Grand potential of free fermions on the stacked Shastry–Sutherland lattice with two types of bond at T = 1

The infinite stacked Shastry–Sutherland lattice has sites A, B, C and D in each cell (r₁,r₂,r₃). With a bare letter meaning cell 0, the bonds of type 1 are the translates of A–A(0,0,1), A–B, A–B(1,0,0), A–C, A–C(0,−1,0), B–B(0,0,1), B–D, B–D(0,−1,0), C–C(0,0,1), C–D, C–D(1,0,0) and D–D(0,0,1); those of type 2 are the translates of A–D(1,−1,0) and B–C. Spinless fermions hop with the one-particle matrix h, whose elements are −1 on type 1 and −2 on type 2, at zero chemical potential. With Boltzmann's constant 1, bound W = −T ln 2 − Ω, where Ω is the grand potential per site.

Bounds are rounded outwards (lower ones down, upper ones up), and the gaps between them come from the printed numbers.

Over h's eigenvalues ε, Ω = ⟨ε⟩/2 − T⟨ln 2cosh(ε/2T)⟩. So W is the mean of g(x) = ln cosh((1/2)√x) over the spectrum of x = h². As a sum of T ln(1 + x/ν²) over Matsubara frequencies ν, g has derivatives of alternating sign. The largest absolute row sum of h is 8, so x ≤ 64.

Summing the squares in a row of hᵏ gives the diagonal of h²ᵏ.
h²: 2² + 6×1² = 10; h⁴: 10² + 2×4² + 20×2² + 6×1² = 218; h⁶: 36² + 2×27² + 4×23² + 12² + 2×8² + 4×7² + 30×6² + 5×4² + 20×3² + 4×2² + 6×1² = 6700.

For k = 0, 1, …, the moments mₖ = ⟨xᵏ⟩ begin 1, 10, 218, 6700, 256954, 11328020, 543630620, 27507900360. The means of (64 − x)xᵏ begin 54, 422, 7252, 171846, 5117036, 181362660.

A Gauss, Radau or Lobatto rule replaces the spectrum by a few weighted nodes with the same moments up to order K, fixing none, one or both ends of x's range as nodes. The others are the roots of a polynomial that is orthogonal under the weight which vanishes at those ends. The rule integrates a Hermite interpolant of g, whose remainder has one sign, so rules with a node at 0 give lower bounds and the others upper bounds.
K = 1: Lobatto gives (27/32) g(0) + (5/32) g(64), so W ≥ 0.516.
   Gauss gives g(10), so W ≤ 0.930.
K = 2: Radau gives (59/109) g(0) + (50/109) g(109/5), so W ≥ 0.757.
   Radau gives 0.9611 g(211/27) + (59/1517) g(64) ≈ 0.734 + 0.129, so W ≤ 0.863.
K = 3: Lobatto gives 0.4601 g(0) + 0.52454 g(3626/211) + 0.01540 g(64) ≈ 0 + 0.7319 + 0.0509, so W ≥ 0.782.
   Gauss, from the roots of 59x² − 2260x + 9738, gives 0.8222 g(4.948) + 0.1778 g(33.36) ≈ 0.429 + 0.391, so W ≤ 0.820.
K = 4: Radau, from the roots of 4869x² − 277235x + 2781493, gives 0.3849 g(0) + 0.5504 g(13.00) + 0.06473 g(43.94) ≈ 0 + 0.6255 + 0.1698, so W ≥ 0.795.
   Radau, from the roots of 53381x² − 1554835x + 4981877, gives 0.7246 g(3.665) + 0.2668 g(25.46) + 0.008625 g(64) ≈ 0.291 + 0.490 + 0.029, so W ≤ 0.810.
K = 5: Lobatto, from the roots of x² − 45.824x + 380.26, gives 0.3471 g(0) + 0.53879 g(10.883) + 0.10887 g(34.941) + 0.005193 g(64) ≈ 0 + 0.53479 + 0.24660 + 0.01717, so W ≥ 0.7985.
   Gauss, from the roots of 214117x³ − 15288174x² + 240933609x − 511098058, gives 0.6125965 g(2.50576) + 0.3532037 g(19.1495) + 0.03419978 g(49.7457) ≈ 0.1747 + 0.5324 + 0.0969, so W ≤ 0.8040.

Gaps are relative to the last row's midpoint, W ≈ 0.802, and some odd K are skipped.
K | W ≥ | W ≤ | gap/W
6 | 0.8005 | 0.8027 | 0.27%
7 | 0.80112 | 0.80202 | 0.11%
8 | 0.80141 | 0.80179 | 0.047%
10 | 0.801562 | 0.801628 | 0.0082%
12 | 0.801588 | 0.801601 | 0.0016%
14 | 0.8015936 | 0.8015959 | 0.00029%
These rules and 14 exact moments took 0.7 s. The high-temperature series begins 5/4 − 109/96 + 335/144 − 2184109/322560 ≈ −4.330, with growing terms from the second on. At K = 8, knowing only x ≤ 128 gives W ≤ 0.80192, and having no ceiling W ≤ 0.80202, which multiply the gap by 1.3 and 1.6.

Now reverse the hopping's sign on the B–D(0,−1,0) bonds.
At A, h²: 2² + 6×1² = 10; h⁴: 10² + 2×4² + 18×2² + 6×1² = 210; h⁶: 36² + 2×27² + 23² + 2×21² + 19² + 24×6² + 3×5² + 7×4² + 17×3² + 6×2² + 10×1² = 5764.
At B, h²: 2² + 6×1² = 10; h⁴: 10² + 2×4² + 18×2² + 6×1² = 210; h⁶: 36² + 2×27² + 23² + 2×21² + 19² + 7² + 22×6² + 2×5² + 4×4² + 18×3² + 8×2² + 9×1² = 5684.
At C, h²: 2² + 6×1² = 10; h⁴: 10² + 2×4² + 18×2² + 6×1² = 210; h⁶: 36² + 2×27² + 23² + 2×21² + 19² + 12² + 24×6² + 5² + 3×4² + 19×3² + 6×2² + 10×1² = 5812.
At D, h²: 2² + 6×1² = 10; h⁴: 10² + 2×4² + 18×2² + 6×1² = 210; h⁶: 36² + 2×27² + 23² + 2×21² + 19² + 7² + 22×6² + 7×4² + 20×3² + 8×2² + 9×1² = 5700.
The moments become 1, 10, 210, 5740, 180474, 6207140, …, first differing at m₂. With the same K for both models, it takes K = 6 to prove that this lowers Ω, by W ≥ 0.8032 against the old bound, W ≤ 0.8027.